Entropy of the five-colouring problem on a three-dimensional net with coordination 4 and 5

The infinite net has sites A, B, C and D in each cell (x,y,z). The bonds are A–B, A–B(0,1,0), A–C, A–C(−1,−1,−1), A–D(0,0,−1), B–C(−1,0,0), B–D, C–D, C–D(0,1,0) and their translates, where a bare letter means cell 0. Each site has one of the colours a, b, c, d, e, and δᵢⱼ is 1 for equal colours and 0 otherwise. The Boltzmann weight has a factor (1 − δᵢⱼ) for each bond. Z sums these weights on a box of N sites with free boundaries. Bound p = lim (ln Z)/N, the entropy per site.

Bounds are rounded outwards (lower ones down, upper ones up), and the gaps between them come from the printed numbers.

Label sublattices by x + z mod 2, and give the states a, b, c, d, e independent probabilities (1/2, 0, 1/2, 0, 0) on A₀, B₁, C₁ and D₀; (0, 1/3, 0, 1/3, 1/3) on A₁, B₀, C₀ and D₁, which breaks no exclusion. No state has an entropy above p, so p ≥ 0.8958.

Order the sites by z, then y, then x, then letter, and write the weight as a product of one factor W per site, which depends on that site and on a few earlier ones, its shield. Summing over the last site turns its W into a number R(shield), and so on backwards, so each site multiplies Z by between min R and max R. Moving a positive factor from some sites in one W to their translates in another leaves p unchanged, and can make R more even. Each site is numbered 0, and its shield 1, 2, … is the first k of its list, but always includes those before the semicolon, with which it interacts.
A: D(0,0,−1), C(−1,−1,−1); C(−1,0,0), A(0,−1,0), C(0,−1,0), C(−1,0,−1), D(0,1,−1), A(1,−1,0)
B: A, C(−1,0,0), A(0,−1,0); C(0,−1,0), C(−1,−1,0), A(1,−1,0), C(1,−1,0), C(−1,−2,0)
C: A; C(0,−1,0), A(1,−1,0), B, C(−1,0,0), C(1,−1,0), C(0,−1,−1), D(1,0,−1)
D: C, B, C(0,−1,0); C(−1,−1,0), C(−1,0,0), C(−1,−2,0), D(0,−1,0), C(−2,−1,0)
Shield states are listed up to permuting the colours. States that break an exclusion within the shield cannot occur, and are left out.

With nothing moved, only the sites that interact with site 0 matter.
A: W = (1 − δ₀₁)(1 − δ₀₂), so R(aa) = 4, R(ab) = 3.
B: W = (1 − δ₀₁)(1 − δ₀₂)(1 − δ₀₃), so R(aaa) = 4, R(aab) = R(aba) = R(abb) = 3, R(abc) = 2.
C: W = (1 − δ₀₁), and R = 4 always.
D: W = (1 − δ₀₁)(1 − δ₀₂)(1 − δ₀₃), so R(aaa) = 4, R(aab) = R(aba) = R(abb) = 3, R(abc) = 2.
Hence 3 × 2 × 4 × 2 ≤ e^(4p) ≤ 4 × 4 × 4 × 4, and 0.967 ≤ p ≤ 1.387.

At k = 2, move factors from 1,3 of D to 0,2 of C.
A: W = (1 − δ₀₁)(1 − δ₀₂), so R(aa) = 4, R(ab) = 3.
B: W = (1 − δ₀₁)(1 − δ₀₂)(1 − δ₀₃), so R(aaa) = 4, R(aab) = R(aba) = R(abb) = 3, R(abc) = 2.
C: W = (1 − δ₀₁) · (4/3)^δ₀₂, so R(aa) = 4, R(ab) = 4/3 + 3 = 13/3.
D: W = (1 − δ₀₁)(1 − δ₀₂)(1 − δ₀₃) · (3/4)^δ₁₃, so R(aaa) = R(aab) = R(abb) = 4×3/4 = 3, R(aba) = 3×3/4 = 9/4, R(abc) = 2.
Hence 3 × 2 × 4 × 2 ≤ e^(4p) ≤ 4 × 4 × 13/3 × 3, and 0.967 ≤ p ≤ 1.335.

At k = 4, move factors from 1,2 of A to 0,4 of D; 1,2 of B to 0,3 of A; 1,3 of B to 0,4 of A; 2,3 of B to 0,3 of C; 2,3 of D to 0,4 of B; 1,2 of D to 0,4 of C and 1,3 of D to 0,2 of C.
A: W = (1 − δ₀₁)(1 − δ₀₂) · (3/4)^δ₁₂ · (7/6)^(δ₀₃ + δ₀₄), so R(aaab) = R(aaba) = 25/8, R(aabb) = 157/48, R(aabc) = 13/4, R(abac) = R(abbc) = R(abca) = R(abcb) = 19/6, R(abcc) = 49/36 + 2 = 121/36, R(abcd) = 10/3, and otherwise R = 3.
B: With the exclusion already obeyed on 3–4, W = (1 − δ₀₁)(1 − δ₀₂)(1 − δ₀₃) · (6/7)^(δ₁₂ + δ₁₃ + δ₂₃) · (5/4)^δ₀₄, so R(aaab) = 270/343 + 3×216/343 = 918/343, R(aaba) = R(abab) = R(abba) = 3×6/7 = 18/7, R(aabc) = R(abac) = R(abbc) = 15/14 + 2×6/7 = 39/14, R(abca) = R(abcb) = 2, R(abcd) = 5/4 + 1 = 9/4.
C: With the exclusion already obeyed on 1–4, W = (1 − δ₀₁) · (7/6)^δ₀₃ · (5/4)^(δ₀₂ + δ₀₄), so R(aaab) = 5/4 + 3 = 17/4, R(aabb) = 107/24, R(aabc) = 53/12, R(abab) = 73/16, R(abac) = 9/2, R(abbb) = 175/96 + 3 = 463/96, R(abbc) = R(abcc) = 113/24, R(abcb) = 227/48, R(abcd) = 14/3.
D: W = (1 − δ₀₁)(1 − δ₀₂)(1 − δ₀₃) · (4/3)^δ₀₄ · (4/5)^(δ₁₂ + δ₁₃ + δ₂₃), so R(aaaa) = 4×64/125 = 256/125, R(aaab) = 256/375 + 3×64/125 = 832/375, R(aabc) = R(abac) = R(abbc) = 16/15 + 2×4/5 = 8/3, R(abca) = R(abcb) = R(abcc) = 2, R(abcd) = 4/3 + 1 = 7/3, and otherwise R = 12/5.
Hence 3 × 2 × 17/4 × 2 ≤ e^(4p) ≤ 121/36 × 39/14 × 463/96 × 8/3, and 0.982 ≤ p ≤ 1.198.

Next, arbitrary moved factors are optimized for each side separately, the lower one by a local search. The upper bound is then the Markov entropy decomposition, which replaces the entropy per site by that of a site given its shield. Gaps are relative to Δ ≈ 1.11, the midpoint of the best bounds.
k | shield states | p ≥ | p ≤ | gap/Δ | time
1 | 13 | 0.967 | 1.387 | 38% | 0.09 s
2 | 14 | 0.967 | 1.335 | 33% | 0.09 s
3 | 20 | 0.997 | 1.282 | 26% | 0.1 s
4 | 50 | 1.023 | 1.164 | 13% | 0.1 s
5 | 138 | 1.023 | 1.162 | 13% | 0.1 s
6 | 536 | 1.039 | 1.155 | 10% | 0.3 s
7 | 2,049 | 1.058 | 1.153 | 8.6% | 0.9 s
8 | 9,498 | 1.081 | 1.148 | 6.0% | 6 s

The Bethe approximation, 1.1074, is not excluded by the bounds. At k = 6, the upper bound is 1.387 with nothing moved, no better with one-site factors, 1.184 with pairs, 1.156 with triples and 1.155 with four-site factors, as with all factors.